Bazley's bounds for two particles on a 3-sphere, with dipolar repulsion

Two spin-½ fermions on the surface of a 3-sphere in ℝ⁴ have H = −½(∇₁² + ∇₂²) + V, with V = 10/r³ along the chord r, for unit radius. E is the lowest level of symmetry ¹P°, whose states are functions of r times z₁ + z₂.

Bounds are rounded outwards (lower ones down, upper ones up). Gaps come from the printed numbers.

Write the state as f(r) times the free state with orbital momenta 0 and 1. On f, H = 3/2 + K + V, and means ⟨…⟩ have the weight r²(4 − r²)^(3/2) on [0, 2]. Here Krᵏ = ¼k(k + 6) rᵏ − k(k + 1) rᵏ⁻², so Kr² = −6 + 4r² and Kr⁴ = −20r² + 10r⁴. ⟨Krᵏ⟩ = 0 and ⟨r⟩ = μ = (128/35)/π ≈ 1.164105 give ⟨r²⟩ = 3/2, ⟨r³⟩ = (16/9)μ, ⟨r⁴⟩ = 3, ⟨r⁵⟩ = (128/33)μ, ⟨r⁶⟩ = 7, ⟨r⁷⟩ = (4096/429)μ, ⟨r⁸⟩ = 18, ⟨r⁹⟩ = (32768/1287)μ and ⟨r¹¹⟩ = (524288/7293)μ.

K has eigenfunctions f₀ = 1, f₁ = 1 − (2/3)r² and f₂ = 1 − (5/3)r² + (1/2)r⁴, at 0, 4 and 10, and ⟨f₁²⟩ = ⟨1 − (4/3)r² + (4/9)r⁴⟩ = 1 − 2 + 4/3 = 1/3 and ⟨f₂²⟩ = ⟨1 − (10/3)r² + (34/9)r⁴ − (5/3)r⁶ + (1/4)r⁸⟩ = 1 − 5 + 34/3 − 35/3 + 9/2 = 1/6. If P projects on the first n, Schwarz's inequality gives Bazley's V ≥ P(PV⁻¹P)⁻¹P. K plus this smaller operator is an n × n matrix with all other levels untouched, so its levels are lower bounds. V⁻¹ = r³/10 needs
⟨f₀|r³|f₀⟩ = ⟨r³⟩ = (16/9)μ
⟨f₀|r³|f₁⟩ = ⟨r³ − (2/3)r⁵⟩ = (16/9)μ − (256/99)μ = −(80/99)μ
⟨f₁|r³|f₁⟩ = ⟨r³ − (4/3)r⁵ + (4/9)r⁷⟩ = (16/9)μ − (512/99)μ + (16384/3861)μ = (3280/3861)μ
⟨f₀|r³|f₂⟩ = ⟨r³ − (5/3)r⁵ + (1/2)r⁷⟩ = (16/9)μ − (640/99)μ + (2048/429)μ = (112/1287)μ
⟨f₁|r³|f₂⟩ = ⟨r³ − (7/3)r⁵ + (29/18)r⁷ − (1/3)r⁹⟩ = (16/9)μ − (896/99)μ + (59392/3861)μ − (32768/3861)μ = −(112/297)μ
⟨f₂|r³|f₂⟩ = ⟨r³ − (10/3)r⁵ + (34/9)r⁷ − (5/3)r⁹ + (1/4)r¹¹⟩ = (16/9)μ − (1280/99)μ + (139264/3861)μ − (163840/3861)μ + (131072/7293)μ = (9968/21879)μ.
Normalized, V⁻¹ ≈ [[0.2070, −0.1629, 0.02481], [−0.1629, 0.2967, −0.1862], [0.02481, −0.1862, 0.3182]], which is inverted before rounding.
n = 1 gives the level 10/((16/9)μ) ≈ 4.832, but f₁ stays at 4, so only E − 3/2 ≥ 4.
For n = 2, inverting and adding K gives [[8.5127, 4.6751], [4.6751, 9.9381]], with lowest eigenvalue 9.2254 − √(0.7127² + 4.6751²) ≈ 4.496 < 10, so E − 3/2 ≥ 4.496.
For n = 3, inverting and adding K gives [[11.4081, 9.0214, 4.3905], [9.0214, 16.4625, 6.5906], [4.3905, 6.5906, 16.6575]], with lowest eigenvalue 4.540 < 18, so E − 3/2 ≥ 4.539.

Against the weight's r², ⟨r⁻³⟩ diverges, so first-order theory gives no upper bound. Here are the bounds on E − 3/2, with gaps relative to V's shift of this level, about 4.55.
n | lower | below the final upper bound
1 | 4.000 | 12%
2 | 4.496 | 1.3%
4 | 4.5506 | 0.083%
8 | 4.554354 | 0.00030%
16 | 4.55436742 | 4.5×10⁻⁶%
32 | 4.554367614 | 2.6×10⁻⁷%
Inner projections and Rayleigh–Ritz on 12 powers of r, odd ones included and the trial ones starting at r (70 ms), give 4.554367607 ≤ E − 3/2 ≤ 4.554367626. Altogether 6.054367614 ≤ E ≤ 6.054367626.